The one-dimensional exponential model of Li–H

Four electrons on a continuous line repel by w(r) = exp(−r/3), in atomic units. Fixed nuclei of charges 3 and 1 at x = −2.5 and 2.5 attract each with v(x) = −3 exp(−|x + 2.5|/3) − exp(−|x − 2.5|/3). E is the lowest triplet, and E′ the second triplet. Nuclear repulsion is not included.

Bounds, including those on v and orbital energies, are rounded outwards (lower ones down, upper ones up). Gaps come from the printed numbers.

Cutting the line at ±24 with Neumann conditions can only lower E, and v ≥ −0.003 outside. With one, two, three or four electrons out there, their repulsion dropped and the rest bounded as below, the energy is at least −5.046 − 0.003 = −5.049, −4.186 − 2 × 0.003 = −4.192, −2.467 − 3 × 0.003 = −2.476 or −4 × 0.003 = −0.012. So a lower bound for |x| < 24 holds on the whole line, up to −5.049.

At the nuclei, v(−2.5) = −3 − exp(−5/3) = −3.189 and v(2.5) = −3 exp(−5/3) − 1 = −1.567. Inside the cuts, orbitals 1 to 5 have energies of at least −2.467, −1.694, −1.359, −1.104, −0.802. Dropping w gives E ≥ −2 × 2.467 − 1.694 − 1.359 = −7.987.

A preliminary trial state gives E ≤ −5.36. Bazley's inequality w ≥ P[P(w + c)⁻¹P]⁻¹P − c holds for any projection P and shift c > 0. If P keeps the orbital products with energy under the cutoff −5.36 + 6c, all others stay at or above −5.36, and a finite matrix gives the bound. Projected singly, the pairs in the orbitals (1,1,2,3), even or odd under exchange, would trade means for harmonic means:
pair | number | ⟨w⟩ | 1/⟨1/(w + 0.05)⟩ − 0.05
(1,1) even | 1 | 0.765 | 0.729
(1,2) odd | 1.5 | 0.592 − 0.072 ≈ 0.520 | 0.473
(1,2) even | 0.5 | 0.592 + 0.072 ≈ 0.664 | 0.590
(1,3) odd | 1.5 | 0.403 − 0.020 ≈ 0.383 | 0.314
(1,3) even | 0.5 | 0.403 + 0.020 ≈ 0.423 | 0.320
(2,3) odd | 1 | 0.441 − 0.105 ≈ 0.336 | 0.257
First order is about −7.987 + 0.765 + 1.5 × 0.520 + 0.5 × 0.664 + 1.5 × 0.383 + 0.5 × 0.423 + 0.336 ≈ −4.988. The cutoff −5.06 keeps 298 triplets and gives −5.379. The best trial state's main configurations in the first eight orbitals have these uncertified weights.
orbitals | energy | in that matrix's lowest state | in the best trial state
(1,1,2,3) | −2 × 2.467 − 1.694 − 1.359 = −7.987 | 0.4623 | 0.4619
(1,1,2,4) | −2 × 2.467 − 1.694 − 1.104 = −7.732 | 0.1799 | 0.1788
(1,1,2,5) | −2 × 2.467 − 1.694 − 0.802 = −7.430 | 0.1491 | 0.1482
(1,1,3,4) | −2 × 2.467 − 1.359 − 1.104 = −7.397 | 0.0721 | 0.0713
(1,1,4,5) | −2 × 2.467 − 1.104 − 0.802 = −6.840 | 0.0407 | 0.0408
(1,1,3,5) | −2 × 2.467 − 1.359 − 0.802 = −7.095 | 0.0297 | 0.0306
(1,2,3,4) | −2.467 − 1.694 − 1.359 − 1.104 = −6.624 | 0.0192 | 0.0208
all others | – | 0.0470 | 0.0476

Rayleigh–Ritz with walls at ±24 gives upper bounds, and gaps are relative to w's effect, 2.62.
c | cutoff | Neumann states | lower | upper | gap | time
0.05 | −5.06 | 298 | −5.3787 | −5.3694 | 0.35% | 0.24 s
0.2 | −4.16 | 1037 | −5.3742 | −5.3701 | 0.16% | 1.1 s
So −5.3742 ≤ E ≤ −5.3701. The trial state has ⟨Σw⟩ ≈ 2.28 and largest natural occupations 1.986, 0.996, 0.994, 0.016, with 2.89 and 1.11 electrons nearest to x = −2.5 and 2.5.

The same method encloses the other state.
state | bound without w (inside the cuts) | main orbitals and weight | lower | upper | minus E
second triplet | −7.732 | (1,1,3,4), 32% | −5.1863 | −5.1820 | [0.1838, 0.1922]

Moving the two nuclei gives:
distance | nuclear repulsion | that plus E | E′ − E
4 | 3w(4) = 0.7908 | [−4.7821, −4.7772] | [0.1767, 0.1887]
4.5 | 3w(4.5) = 0.6694 | [−4.7983, −4.7932] | [0.1794, 0.1917]
5 | 3w(5) = 0.56663 | [−4.8076, −4.8034] | [0.1838, 0.1922]
5.5 | 3w(5.5) = 0.4796 | [−4.8160, −4.8089] | [0.1817, 0.1964]
6.5 | 3w(6.5) = 0.3437 | [−4.8215, −4.8140] | [0.1815, 0.1971]